Choosing operators to bound an observable: one C–O σ bond and two lone pairs of the molecule C1=CN2OC12

The molecule C₃H₃NO (SMILES C1=CN2OC12, with its heavy atoms numbered from the left). Bond lengths in Å: O–C5 1.37. We keep 6 electrons in 4 localized RHF/6-31G orbitals, and freeze the other 30. Filled in the mean field: 1 = σ(O–C5), 2 = sp(O), 3 = p(O). Empty: 4 = σ*(O–C5).

Let a_p and b_p remove an up and a down electron from orbital p, and E_pq = a_p†a_q + b_p†b_q. Then H = Σ h_pq E_pq + ½ Σ (pq|rs) (E_pq E_rs − δ_qr E_ps) is defined by these rounded integrals, with h_pq = h_qp and (pq|rs) = (qp|rs) = (rs|pq). Any others are set to zero. That can drop small repulsion integrals. With that and the rounding, this H is only a model of the active space. Energies are in millihartree.
h11 = −4047, h22 = −4286, h33 = −3905, h44 = −2749, h12 = −342, h13 = 4, h14 = −740, h23 = 4, h24 = −35, h34 = −16
(11|11) = 775, (11|22) = 581, (11|33) = 629, (11|44) = 676, (22|22) = 876, (22|33) = 740, (22|44) = 525, (33|33) = 783, (33|44) = 552, (44|44) = 653
(12|12) = 43, (13|13) = 47, (14|14) = 182, (23|23) = 124, (24|24) = 49, (34|34) = 24
(11|12) = 54, (11|13) = −2, (11|14) = 83, (11|24) = 63, (11|34) = 4, (22|12) = −3, (22|14) = 186, (22|23) = −2, (22|24) = −52, (22|34) = 3, (33|12) = 34, (33|14) = 175, (33|24) = 4, (33|34) = 4, (44|12) = 24, (44|14) = 20, (44|24) = 50, (44|34) = 3
(12|14) = 28, (12|24) = 38, (13|23) = 41, (13|34) = 28, (14|24) = −14, (14|34) = 2, (23|34) = 20

E₀ is the lowest energy of this finite-basis H for 6 electrons with total spin 0. ⟨H⟩ is linear in the moments γ_pq = ⟨E_pq⟩ and Γ(pq|rs) = ⟨E_pq E_rs⟩ − δ_qr γ_ps, the spin-free one- and two-electron reduced density matrices (RDMs). As H is real, we can take the state to be real, with γ_pq = γ_qp and Γ(pq|rs) = Γ(rs|pq) = Γ(qp|sr). Minimizing ⟨H⟩ over all values of the moments that meet a chosen set of necessary conditions is a semidefinite program, and gives a lower bound (the variational 2-RDM method, or bootstrap).

Our operators are the excitations E_pq, the triplet excitations M_pq = √6 b_p†a_q, the singlet pairs S_pq = b_q a_p + b_p a_q, the triplet pairs T_pq = √6 a_q a_p, the hole pairs S† and T†, and c_p = √2 a_p and c†. The square roots only clear fractions. Averaging a state over all directions of its spin leaves γ and Γ unchanged, so we always do so, for trial states too. Then γ and Γ determine the averages of our operators' products. Normal ordering gives
⟨E_pq†E_rs⟩ = δ_pr γ_qs + Γ(qp|rs)
⟨M_pq†M_rs⟩ = 3δ_pr γ_qs − Γ(qp|rs) − 2Γ(qs|rp)
⟨S_pq†S_rs⟩ = Γ(pr|qs) + Γ(ps|qr)
⟨T_pq†T_rs⟩ = Γ(pr|qs) − Γ(ps|qr)
For holes, add 2δ_pq w_rs + 2δ_rs w_pq − δ_ps w_rq − δ_rq w_ps to each Γ(pq|rs), where w = δ − γ.

The N-representability conditions that we impose are:
- Sum rules, two for the number of electrons and one for the total spin: Σ γ_pp = 6, Σ_r Γ(pq|rr) = 5γ_pq and Σ_r Γ(pr|rq) = −γ_pq.
- Box bounds: 0 ≤ γ_pp ≤ 2, 0 ≤ Γ(pp|qq) ≤ 4, and any other γ is within ±1 and Γ within ±2.
- ⟨A†A⟩ ≥ 0 for each single operator A above.
- The square O†O has ⟨O†O⟩ ≥ 0 for every real combination O of the operators in a chosen basis, so that their moment matrix ⟨A†B⟩ is positive semidefinite. It has a block for each type of operator, and the constant 1 counts as type E. Complete blocks give the P (S, T), Q (S†, T†) and G (E, M) conditions. With only two holes, Q alone would already be exact.

This H is small enough to diagonalize, so we do that first. To make a trial state, we take the main kets of the exact lowest state, and optimize and round their amplitudes. This trial state, which we don't normalize, gives an upper bound. In its kets, pq creates the singlet pair a_p†b_q† + a_q†b_p†, and pp creates a_p†b_p†.
ψ = 100|11 22 33⟩ − 10|22 33 44⟩ − 2|11 33 44⟩ − 2|12 33 44⟩ − |11 22 44⟩
Its energy is U ≈ −14689.376, and its correlation energy, counted from its first ket, is 19.4. The orbitals hold 1.98, 2.00, 2.00 and 0.02 electrons. By the gap we mean U minus the lower bound, and by a gain or loss a rise or fall of the lower bound. We also solve with complete blocks beforehand, and use that bound and E₀ to judge our progress and decide when to stop.

We want to bound X = 0.5Γ(11|11) in the lowest state with this number and spin. It is the probability that orbital 1 holds two electrons, and is 0.9893 in ψ. That lowest state has ⟨H⟩ ≤ U, so we add that to the conditions, and find the least and the greatest X that they allow. We start from an empty basis, and add 20 operators by a greedy search for the energy's bound. That gives this basis:
Block E: all but the constant, E42, E43 and E44
Block S: all but S13, S23 and S34

We first find the interval that complete blocks allow, so that we can stop if ours gets nearly as narrow. At each step we look for single operators or groups of up to three that would rule out the solution at either end, and shortlist them by cheap estimates that use ψ. We try each candidate by solving for both ends again, and keep the one that narrows the interval most per operator. Those that we show or work through are picked afterwards: the winner, the best for each end and for the energy, and a sample that favours the better ones. We give each with the lowest eigenvalue that its block would have at each end's solution, and with what it would gain for the energy's own lower bound. The ends are rounded outwards, and their rises and falls follow from the rounded ends. Choices are made before rounding, and ties or very near ties are broken arbitrarily. Gains, losses and computed bounds follow from the rounded gaps, so a very small gain or loss shows as zero. Moments, matrix entries, weights and other diagnostics are each rounded from unrounded values, so they can disagree in the last digits, or show as zero when small. Numbers are computed in floating point unless they are called proved. Proved bounds are also rounded outwards, and the proof rounds U up. By the minimizer we mean the optimal moments, taken near their analytic centre if they aren't unique.

Step 1. Now 0.9559 ≤ X ≤ 0.9966, and the gap is 5.12. We try 14 candidates, and show 10.
The solution with the least X has γ13 = −0.026 (0.000 in ψ; coefficient 8 in ⟨H⟩, counting every term with this moment) and Γ(12|13) = 0.027 (0.000 in ψ; coefficient 0 in ⟨H⟩). For A = E21, B = E13, C = E33 and D = 1,
⟨A†A⟩ = γ11 + Γ(12|21) = 0.016
⟨A†B⟩ = Γ(12|13) = 0.027, ⟨B†B⟩ = γ33 + Γ(13|31) = 0.072
⟨A†C⟩ = Γ(12|33) = 0.025, ⟨B†C⟩ = Γ(13|33) = −0.004, ⟨C†C⟩ = γ33 + Γ(33|33) = 3.916
⟨A†D⟩ = γ12 = 0.022, ⟨B†D⟩ = γ13 = −0.026, ⟨C†D⟩ = γ33 = 1.972, ⟨D†D⟩ = 1
So O = A − 0.7B + 0.56C − 1.1D has ⟨O†O⟩ = −0.035, against 0.013 in ψ.
add | eigenvalue at the least X | at the greatest | rise of the least X | fall of the greatest | gain for the energy
1 | −0.020 | −0.0029 | 0.0094 | 0.0004 | 0.73
E42 | −0.014 | −0.0056 | 0.0052 | 0.0010 | 1.36
E43 | −0.0070 | −0.0049 | 0.0012 | 0.0002 | 0.31
E44 | −0.10 | −0.011 | 0.0094 | 0.0004 | 0.73
S13 | −0.014 | −0.013 | 0.0004 | 0.0002 | 0.19
S34 | −0.057 | −0.0023 | 0.0001 | 0.0000 | 0.04
S11†, S22†, S44† | −0.15 | −0.019 | 0.0216 | 0.0009 | 2.33
S12†, S22† | −0.032 | −0.0053 | 0.0054 | 0.0003 | 0.35
S14†, S24† | −0.029 | −0.0053 | 0.0059 | 0.0002 | 0.73
S22†, S44† | −0.027 | −0.010 | 0.0052 | 0.0005 | 0.96
We keep the constant.

Step 2. Now 0.9653 ≤ X ≤ 0.9962, and the gap is 4.39. We try 11 candidates, and show 6.
The solution with the least X has Γ(11|11) = 1.931 (1.98 in ψ), Γ(14|14) = −0.29 (−0.20 in ψ; coefficient 182 in ⟨H⟩), γ11 = 1.961, γ44 = 0.07 and Γ(44|44) = 0.06. For O = S11† + 0.1 S44†,
⟨O†O⟩ = [4 − 4γ11 + 2Γ(11|11)] + 0.01[4 − 4γ44 + 2Γ(44|44)] + 0.4Γ(14|14) = 0.018 + 0.038 − 0.116 = −0.060, against 0 in ψ.
add | at the least | at the greatest | rise | fall | energy
S11†, S44† | −0.064 | 0.0002 | 0.0100 | 0.0000 | 1.09
E42 | −0.013 | −0.0045 | 0.0040 | 0.0010 | 1.26
S13 | −0.016 | −0.010 | 0.0004 | 0.0001 | 0.20
S34 | −0.0012 | −0.0018 | 0.0000 | 0.0000 | 0.02
S11†, S22†, S44† | −0.10 | −0.015 | 0.0139 | 0.0007 | 2.02
S11†, S33†, S44† | −0.12 | −0.014 | 0.0103 | 0.0001 | 1.18
We keep S11† and S44†.

Step 3. Now 0.9753 ≤ X ≤ 0.9962, and the gap is 3.30. We try 20 candidates, and show 10.
The solution with the greatest X has Γ(24|33) = 0.025 (0.000 in ψ; coefficient 8 in ⟨H⟩) and Γ(23|34) = −0.013 (0.000 in ψ; coefficient 40 in ⟨H⟩). For A = T23† and B = T34†,
⟨A†A⟩ = 6 − 3γ22 − 3γ33 + Γ(22|33) − Γ(23|32) = 0
⟨A†B⟩ = 3γ24 + Γ(23|34) − Γ(24|33) = −0.0024, ⟨B†B⟩ = 6 − 3γ33 − 3γ44 + Γ(33|44) − Γ(34|43) = 0
So O = A + B has ⟨O†O⟩ = −0.0048, against 0 in ψ.
add | at the least | at the greatest | rise | fall | energy
E42 | −0.011 | −0.0045 | 0.0037 | 0.0010 | 1.11
M12, M24, M42 | −0.025 | −0.0084 | 0.0018 | 0.0003 | 0.40
M34, M44 | −0.013 | −0.00016 | 0.0000 | 0.0000 | 0.01
S23 | −0.000026 | −0.000003 | 0.0000 | 0.0000 | 0.00
S34 | −0.0049 | −0.0018 | 0.0000 | 0.0000 | 0.02
S13†, S22†, S33† | −0.067 | −0.033 | 0.0059 | 0.0014 | 1.56
S22† | −0.046 | −0.015 | 0.0039 | 0.0007 | 0.93
S24† | −0.0046 | −0.00024 | 0.0002 | 0.0000 | 0.03
S33† | −0.035 | −0.014 | 0.0003 | 0.0001 | 0.09
T23†, T34† | −0.00037 | −0.0024 | 0.0000 | 0.0001 | 0.02
We keep E42, which moves an electron from sp(O) to σ*(O–C5).

Step 4. Now 0.9790 ≤ X ≤ 0.9952, and the gap is 2.193. We try 20 candidates, and show 10.
The solution with the greatest X has γ11 = 1.990 (1.979 in ψ) and Γ(13|13) = −0.004 (0.002 in ψ; coefficient 47 in ⟨H⟩). For A = S33†, B = S11†, C = S22† and D = S44†,
⟨A†A⟩ = 4 − 4γ33 + 2Γ(33|33) = 0.001
⟨A†B⟩ = 2Γ(13|13) = −0.007, ⟨B†B⟩ = 4 − 4γ11 + 2Γ(11|11) = 0.019
⟨A†C⟩ = 2Γ(23|23) = −0.006, ⟨B†C⟩ = 2Γ(12|12) = 0.001, ⟨C†C⟩ = 4 − 4γ22 + 2Γ(22|22) = 0
⟨A†D⟩ = 2Γ(34|34) = −0.11, ⟨B†D⟩ = 2Γ(14|14) = −0.27, ⟨C†D⟩ = 2Γ(24|24) = −0.13, ⟨D†D⟩ = 4 − 4γ44 + 2Γ(44|44) = 3.97
So O = A + 0.9B + 0.9C + 0.1D has ⟨O†O⟩ = −0.060, against 0.0013 in ψ.
add | at the least | at the greatest | rise | fall | energy
E43 | −0.0031 | −0.0031 | 0.0008 | 0.0003 | 0.245
M14, M24, M41 | −0.0089 | −0.0059 | 0.0006 | 0.0001 | 0.267
S23 | −0.000031 | −0.00019 | 0.0000 | 0.0000 | 0.002
S12† | −0.0076 | −0.0033 | 0.0012 | 0.0002 | 0.343
S13†, S22† | −0.026 | −0.016 | 0.0020 | 0.0006 | 0.510
S22† | −0.024 | −0.010 | 0.0019 | 0.0005 | 0.456
S22†, S33† | −0.046 | −0.023 | 0.0046 | 0.0013 | 1.148
S23† | −0.000008 | 0.0004 | 0.0000 | 0.0000 | 0.000
S24† | −0.00017 | 0.0004 | 0.0000 | 0.0000 | 0.003
S33† | −0.034 | −0.015 | 0.0007 | 0.0002 | 0.180
We keep S22† and S33†.

Step 5. Now 0.98368 ≤ X ≤ 0.99389, and the gap is 1.045. We try 18 candidates, and show 6.
The solution with the least X has Γ(12|42) = −0.007 (0.000 in ψ; coefficient 76 in ⟨H⟩) and γ44 = 0.036 (0.022 in ψ). For A = S14† and B = S22†,
⟨A†A⟩ = 2 − γ11 − γ44 + Γ(11|44) + Γ(14|41) = 0.001
⟨A†B⟩ = 2Γ(12|42) = −0.015, ⟨B†B⟩ = 4 − 4γ22 + 2Γ(22|22) = 0.003
So O = A + 0.9B has ⟨O†O⟩ = −0.024, against 0.0013 in ψ.
add | at the least | at the greatest | rise | fall | energy
E43 | −0.0015 | −0.0015 | 0.00050 | 0.00031 | 0.150
M14, M34, M41 | −0.0093 | −0.0093 | 0.00004 | 0.00005 | 0.021
S12† | −0.0030 | −0.0028 | 0.00120 | 0.00072 | 0.349
S14† | −0.016 | −0.0065 | 0.00219 | 0.00072 | 0.475
S34† | −0.00047 | −0.00062 | 0.00001 | 0.00001 | 0.002
T13†, T23†, T34† | −0.0016 | −0.0018 | 0.00055 | 0.00042 | 0.191
We keep S14†, which puts a singlet pair into σ(O–C5) and σ*(O–C5).

Step 6. Now 0.98587 ≤ X ≤ 0.99317, and the gap is 0.570. We try 13 candidates, and show 7.
The solution with the least X has Γ(44|44) = 0.030 (0.022 in ψ) and Γ(14|43) = 0.005 (0.000 in ψ; coefficient 4 in ⟨H⟩). For A = M31 and B = M44,
⟨A†A⟩ = 3γ11 − 2Γ(11|33) − Γ(13|31) = 0.002
⟨A†B⟩ = −Γ(13|44) − 2Γ(14|43) = −0.011, ⟨B†B⟩ = 3γ44 − 3Γ(44|44) = 0.002
So O = A + B has ⟨O†O⟩ = −0.018, against 0.0006 in ψ.
add | at the least | at the greatest | rise | fall | energy
E43 | −0.0015 | −0.0019 | 0.00061 | 0.00051 | 0.161
M31, M44 | −0.0085 | −0.0062 | 0.00017 | 0.00013 | 0.048
S23 | −0.000025 | −0.000051 | 0.00000 | 0.00001 | 0.000
S34 | −0.00094 | −0.0010 | 0.00003 | 0.00002 | 0.008
S12† | −0.0019 | −0.0023 | 0.00066 | 0.00059 | 0.181
S13† | −0.015 | −0.012 | 0.00042 | 0.00039 | 0.121
S34† | −0.0066 | −0.0054 | 0.00028 | 0.00024 | 0.079
We keep S12†, which puts a singlet pair into σ(O–C5) and sp(O).

Step 7. Now 0.98653 ≤ X ≤ 0.99258, and the gap is 0.389. We try 15 candidates, and show 8.
The solution with the least X has Γ(44|44) = 0.028 (0.022 in ψ) and Γ(14|43) = 0.004 (0.000 in ψ; coefficient 4 in ⟨H⟩). For A = M31, B = M44 and C = M13,
⟨A†A⟩ = 3γ11 − 2Γ(11|33) − Γ(13|31) = 0.002
⟨A†B⟩ = −Γ(13|44) − 2Γ(14|43) = −0.0064, ⟨B†B⟩ = 3γ44 − 3Γ(44|44) = 0.001
⟨A†C⟩ = −3Γ(13|13) = −0.012, ⟨B†C⟩ = −Γ(13|44) − 2Γ(14|43) = −0.006, ⟨C†C⟩ = 3γ33 − 2Γ(11|33) − Γ(13|31) = 0.08
So O = A + B + 0.2C has ⟨O†O⟩ = −0.014, against 0.0007 in ψ.
add | at the least | at the greatest | rise | fall | energy
E43 | −0.0012 | −0.0012 | 0.00069 | 0.00054 | 0.143
M11, M31, M44 | −0.0065 | −0.0057 | 0.00021 | 0.00017 | 0.048
M13, M31, M44 | −0.0069 | −0.0058 | 0.00026 | 0.00020 | 0.058
M14, M34, M41 | −0.010 | −0.0087 | 0.00023 | 0.00019 | 0.054
M34, M41, M43 | −0.0014 | −0.0015 | 0.00022 | 0.00016 | 0.048
S34 | −0.00016 | −0.00017 | 0.00002 | 0.00001 | 0.004
S34† | −0.0039 | −0.0032 | 0.00028 | 0.00023 | 0.064
T24†, T34† | −0.0023 | −0.0017 | 0.00001 | 0.00000 | 0.001
We keep E43, which moves an electron from p(O) to σ*(O–C5).

Step 8. Now 0.98722 ≤ X ≤ 0.99204, and the gap is 0.246. We try 11 candidates, and show 7.
The solution with the least X has Γ(22|24) = 0.013 (0.000 in ψ; coefficient −104 in ⟨H⟩). For A = S24†, B = S22† and C = S33†,
⟨A†A⟩ = 2 − γ22 − γ44 + Γ(22|44) + Γ(24|42) = 0.0002
⟨A†B⟩ = −2γ24 + 2Γ(22|24) = 0.00097, ⟨B†B⟩ = 4 − 4γ22 + 2Γ(22|22) = 0.0021
⟨A†C⟩ = 2Γ(23|43) = 0.00007, ⟨B†C⟩ = 2Γ(23|23) = 0.0012, ⟨C†C⟩ = 4 − 4γ33 + 2Γ(33|33) = 0.0007
So O = A − 0.7B + 0.7C has ⟨O†O⟩ = −0.00086, against 0.00019 in ψ.
add | at the least | at the greatest | rise | fall | energy
M23, M32, M44 | −0.0055 | −0.0042 | 0.00002 | 0.00001 | 0.002
S13 | −0.000085 | −0.000048 | 0.00003 | 0.00001 | 0.003
S13† | −0.0047 | −0.0030 | 0.00006 | 0.00003 | 0.008
S24† | −0.00044 | −0.00054 | 0.00014 | 0.00012 | 0.025
S24†, S34† | −0.0045 | −0.0034 | 0.00020 | 0.00015 | 0.034
S34† | −0.00090 | −0.00080 | 0.00003 | 0.00002 | 0.004
T12†, T13† | −0.0039 | −0.0027 | 0.00002 | 0.00001 | 0.002
We keep S24†, which puts a singlet pair into sp(O) and σ*(O–C5).

We have added 10 operators. We stop here, because little is left to gain in this way. A greedy search for the energy's bound, in which we allow larger groups, would have added the same ones.
basis | least X | greatest X | energy's gap
chosen for X | 0.9873 | 0.9920 | 0.221
complete | 0.9874 | 0.9919 | 0.205

For a proof, we bound H + fX from below with our basis, where 1/|f| is about the multiplier of the energy condition at each end. The certificates, rounded to rational numbers and verified in exact arithmetic, prove that in every state with this number and spin:
⟨H⟩ + 170X ≥ −14521.525, so ⟨H⟩ ≤ −14689.375 gives X ≥ 0.9873.
⟨H⟩ − 220X ≥ −14907.597, so ⟨H⟩ ≤ −14689.375 gives X ≤ 0.9920.
So we have proved 0.9873 ≤ X ≤ 0.9920 in the lowest state of this H with this number and spin. The exact state from our earlier diagonalization has X ≈ 0.9898.